A wire network of six cells at flux 2/5 per square

· · 1 ·
· · 2 3
4 5 6 ·

Equal digits mark the unit squares of one cell, and thin wires follow the cells' outlines. With f = 2/5 flux quanta per square, bound the lowest eigenvalue λ of (−i d/ds − a)², where a is the vector potential along a wire and junctions are Kirchhoff. In a superconductor, λ sets the Little–Parks shift of Tc.

Bounds are rounded outwards (lower ones down, upper ones up). Percentages come from the printed bounds.

From the picture's lower left corner, the junctions are at A(2, 2), B(3, 2), C(1, 1), D(2, 1), E(3, 1), F(1, 0), G(2, 0). A ring of length P whose flux is δ from an integer costs at least (2πδ/P)². Share out each wire's kinetic energy among rings:

cells enclosed | wires | P | flux | level | share | share×level ≥
1 | AB AB′ | 4 | 2/5 | π²/25 | 1/2 | 0.197
2 | AB AD BE DE | 4 | 2/5 | π²/25 | 1/2 | 0.197
3 | BE BE′ | 4 | 2/5 | π²/25 | 1/2 | 0.197
4 | CF CF′ | 4 | 2/5 | π²/25 | 1/2 | 0.197
5 | CD CF DG FG | 4 | 2/5 | π²/25 | 1/2 | 0.197
6 | DE DG EG | 4 | 2/5 | π²/25 | 1/2 | 0.197
1, 2, 3, 4, 5, 6 | AB′ AD BE′ CD CF′ EG FG | 14 | 12/5 | 4π²/1225 | 1/2 | 0.016

No wire's shares may exceed 1 in all, and each wire collects share×level from every ring through it. The phase θ is for later.

wire | cells beside it | ℓ | θ = 2πf∫x dy | share used | cost per probability
AB | 1, 2 | 1 | 0 | 1 | 0.197 + 0.197 = 0.394
AB′ | 1 | 3 | −4π/5 | 1 | 0.197 + 0.016 = 0.213
AD | 2 | 1 | −8π/5 | 1 | 0.197 + 0.016 = 0.213
BE | 2, 3 | 1 | −12π/5 | 1 | 0.197 + 0.197 = 0.394
BE′ | 3 | 3 | −16π/5 | 1 | 0.197 + 0.016 = 0.213
CD | 5 | 1 | 0 | 1 | 0.197 + 0.016 = 0.213
CF | 4, 5 | 1 | −4π/5 | 1 | 0.197 + 0.197 = 0.394
CF′ | 4 | 3 | 0 | 1 | 0.197 + 0.016 = 0.213
DE | 2, 6 | 1 | 0 | 1 | 0.197 + 0.197 = 0.394
DG | 5, 6 | 1 | −8π/5 | 1 | 0.197 + 0.197 = 0.394
EG | 6 | 2 | −12π/5 | 1 | 0.197 + 0.016 = 0.213
FG | 5 | 1 | 0 | 1 | 0.197 + 0.016 = 0.213

The cheapest wire bounds the whole, so λ ≥ 0.213, set by AB′, AD, BE′, CD, CF′, EG and FG. From above, London's trial state has constant modulus. If its phase winds (0, 1, 0, 0, 1, 0) times around the cells, its loop currents 2πj obey Kirchhoff's equations, with lengths as resistances and winding − flux as the source:

4j₁ − j₂ = −2/5
−j₁ + 4j₂ − j₃ − j₆ = 1 − 2/5
−j₂ + 4j₃ = −2/5
4j₄ − j₅ = −2/5
−j₄ + 4j₅ − j₆ = 1 − 2/5
−j₂ − j₅ + 4j₆ = −2/5

Thus j ≈ (−0.0746, 0.1017, −0.0746, −0.0696, 0.1215, −0.0442), and Σj×(right side) ≈ 0.2391. Times 4π², over the total length 19, this gives λ ≤ 0.4969. The windings (0, 1, 0, 1, 0, 0) give the next-lowest value, 0.5577.

Solving on each wire gives an exact count. The levels below k² number Σ⌊kℓ/π⌋ plus the negative pivots of the Hermitian matrix with diagonal Σ cot kℓ and off-diagonals −Σexp(iθ)/sin kℓ.

Here every kℓ is below π, so only the pivots count.

k | pivots, A to G | count
0.6555 | 2.18, 1.31, 2.18, 2.31, 0.974, 1.31, 0.0010 | 0
0.6556 | 2.18, 1.31, 2.18, 2.31, 0.972, 1.31, −0.0032 | 1

The count gives 0.42968 ≤ λ ≤ 0.42982. The rings reach 50% of that upper bound, and London's exceeds it by 16%.

The three methods at this and other fields:

flux f | rings' bound, best shares | λ | London's bound | windings
1/20 | 0.00924 | 0.0140 to 0.0141 | 0.0141 | (0, 0, 0, 0, 0, 0)
1/10 | 0.0369 | 0.0560 to 0.0561 | 0.0564 | (0, 0, 0, 0, 0, 0)
1/5 | 0.120 | 0.219 to 0.220 | 0.226 | (0, 0, 0, 0, 0, 0)
3/10 | 0.156 | 0.349 to 0.350 | 0.434 | (0, 1, 0, 0, 0, 0)
2/5 | 0.213 | 0.42968 to 0.42982 | 0.497 | (0, 1, 0, 0, 1, 0)
1/2 | 0.308 | 0.514 to 0.515 | 0.570 | (0, 1, 0, 0, 1, 0)